Ising model on the trillium lattice, with J₁ and J₄

The infinite trillium lattice has sites (2,1,−1), (0,0,0), (−1,2,1), (1,−1,2), repeated with periods (4,0,0), (0,4,0) and (0,0,4), with metric R² = x² + y² + z². Each site has a spin σ = ±1, and H = Σ J σᵢσⱼ, counting each pair once, with couplings labelled by symmetry class.

class | R² | example | pairs per site
1 | 6 | (2,1,−1) to (0,0,0) | 3
4 | 22 | (0,0,0) to (−3,3,2) | 3

Bound the ground-state energy per site, E₀, for (J₁, J₄) = (−3, 2), (1, −1) and (1, 1).

With spatial averages C = ⟨σᵢσⱼ⟩, the energy per site is E = 3J₁C₁ + 3J₄C₄. An inequality that holds in every state of a small cluster can be averaged over all the cluster's symmetry images. That makes it a linear constraint on these moments in any configuration, periodic or not. Below, a, b, c, … are the values on a cluster's sites, in order, and brackets give the classes of their pairs. Each step adds a constraint that the last optimum violates, and minimizes E again. The steps were picked from a wider search, with the final certificate known.

For (−3, 2), E = −9C₁ + 6C₄. Term by term, E ≥ −15 at the moments (C₁, C₄) = (1, −1).
On the triangle a (2,1,−1), b (0,0,0), c (−1,−2,1) [ab, bc in class 1; ac in 4], ⟨(a−b+c)²⟩ = 3 − 4C₁ + 2C₄ ≥ 1, as the sum is odd, so L₁ = 1 − 2C₁ + C₄ ≥ 0. It was −2 at the last optimum; now linear programming gives E ≥ −6 at (0, −1).
On the 5-site cluster a (0,0,0), b (−2,1,−1), c (1,3,2), d (4,0,0), e (2,−3,3) [ab in 1; bc, cd, de, ea in 4], one of a ≠ b, b ≠ c, c ≠ d, d ≠ e, e ≠ a must fail. Their failure rates obey (1 + C₁)/2 + 4(1 + C₄)/2 ≥ 1, or L₂ = 3 + C₁ + 4C₄ ≥ 0. It was −1; now E ≥ −17/3 at (1/9, −7/9).
The certificate is E + 17/3 = (14/3)L₁ + (1/3)L₂, in which no term is negative. From above, a search of periodic cells suggests σ = −1 only where z ≡ 0, 1, 5 mod 6 (12-site cell). Per cell 16 of 36 and 32 of 36 pairs are antiparallel, which matches the optimum, so E₀ = −17/3.
Relative to the ordering energy (a uniformly random configuration’s energy minus this one’s), 17/3, the gap went 165%, 5.9%, 0, and dropping one constraint reopens it to 165% (L₁) or 5.9% (L₂). For general couplings the multipliers are (J₄ − 4J₁)/3 on L₁ and (J₁ + 2J₄)/3 on L₂. Varying J₄ alone, the proof holds for J₄ ≥ 3/2. Below 3/2 the structure is beaten by σ = +1 everywhere, with moments (1, 1).

For (1, −1), E = 3C₁ − 3C₄. With L₁ and L₂, E ≥ −6 at (−1, 1).
On (−2,1,−1), (0,0,0), (−1,2,1) [all pairs in class 1], (a+b+c)² ≥ 1 gives L₃ = 1 + 3C₁ ≥ 0. It was −2; now E ≥ −4 at (−1/3, 1).
On the sites of L₂, one of a ≠ b, b = c, c = d, d = e, e = a must fail. Their failure rates obey (1 + C₁)/2 + 4(1 − C₄)/2 ≥ 1, or L₄ = 3 + C₁ − 4C₄ ≥ 0. It was −4/3; now E ≥ −3 at (−1/3, 2/3).
The certificate is E + 3 = (3/4)L₃ + (3/4)L₄. Take σ = −1 only where y − z ≡ 0, 1, 5, 6, 10, 12 mod 16 (16-site cell). Per cell 32 of 48 and 8 of 48 pairs are antiparallel, which matches the optimum, so E₀ = −3.
Relative to the ordering energy, 3, the gap went 100%, 33%, 0, and dropping one constraint reopens it to 50% (L₃) or 33% (L₄). For general couplings the multipliers are (4J₁ + J₄)/4 on L₃ and −3J₄/4 on L₄. Varying J₄ alone, the proof holds for −4 ≤ J₄ ≤ 0. Below −4 the structure is beaten by σ = +1 everywhere, with moments (1, 1). Above 0 it is beaten by σ = −1 only where y ≡ 1 mod 2 (4-site cell), with moments (−1/3, −1/3).

For (1, 1), E = 3C₁ + 3C₄. With L₁ to L₄, E ≥ −3 at (−1/3, −2/3).
On the sites of L₁, (a+b+c)² ≥ 1 gives L₅ = 1 + 2C₁ + C₄ ≥ 0. It was −1/3; now E ≥ −18/7 at (−1/7, −5/7).
On a (1,3,−2), b (4,0,0), c (0,4,0), d (4,4,0), e (3,−2,1), f (3,2,1), g (3,6,1), k (1,3,2), l (−2,1,3), m (2,1,3), o (6,1,3), p (0,0,4), r (4,0,4), s (0,4,4), t (1,3,6), add these lines, whose means follow the arrows:
  2(fk + fm + km) + bf + ck + df + ks + mp + mr → 12C₁
  2(bk + cm + dm + fp + fs + kr) + ab + ag + cl + do + eo + ep + gs + lt + rt → 21C₄
  br + cd + ps − (bd + cs + pr) → 0, in a further class 3, with R² = 16
Over 2¹⁵ states the least sum is −15, so L₆ = 5 + 4C₁ + 7C₄ ≥ 0. It was −4/7; now E ≥ −12/5 at (−1/5, −3/5).
On a (2,1,−1), b (2,5,−1), c (4,0,0), d (0,4,0), e (4,4,0), f (−1,2,1), g (3,2,1), k (1,−1,2), l (5,−1,2), m (1,3,2), o (5,3,2), p (2,1,3), r (2,5,3), s (0,0,4), t (4,0,4), u (0,4,4), v (−1,2,5), w (3,2,5), add:
  3(ag + fm + gm + go + gp + kp + mp + mr + pw) + 2(ac + cg + df + dm + eg + eo + ks + mu + ps + pt + ru + tw) + bd + be + cl + lt + sv + uv → 57C₁
  4(ao + fr + kw) + 3(al + bf + bo + cm + dp + ep + gs + gu + kv + lw + mt + rv) → 48C₄
  ae + bg + bm + co + dr + fu + gl + kt + lp + mv + pv + sw − (ad + af + ak + ck + er + fk + fs + or + ot + ow + rw + uw) → 0, in a further class 2, with R² = 14
  ab + br + ct + de + fv + kl + lo + su + vw − (ap + ce + du + fg + gw + km + mo + pr + st) → 0, in class 3
Over 2¹⁸ states the least sum is −39, so L₇ = 13 + 19C₁ + 16C₄ ≥ 0. It was −2/5; now E ≥ −54/23 at (−11/69, −43/69).
The certificate is E + 54/23 = (3/23)L₆ + (3/23)L₇. Take σ = −1 only where y ≡ 1 mod 2 (4-site cell). Per cell 8 of 12 and 8 of 12 pairs are antiparallel, and the moments are (−1/3, −1/3), so −54/23 ≤ E₀ ≤ −2. The gap, (3/23)·(4/3) + (3/23)·(4/3) = 8/23, comes from L₆ = 4/3 and L₇ = 4/3. The search did not close it.
Relative to the ordering energy, 2, the gap went 50%, 29%, 20%, 17%, and dropping one constraint widens it to 20% (L₆) or 20% (L₇).

The searches whose results were kept took 1 s.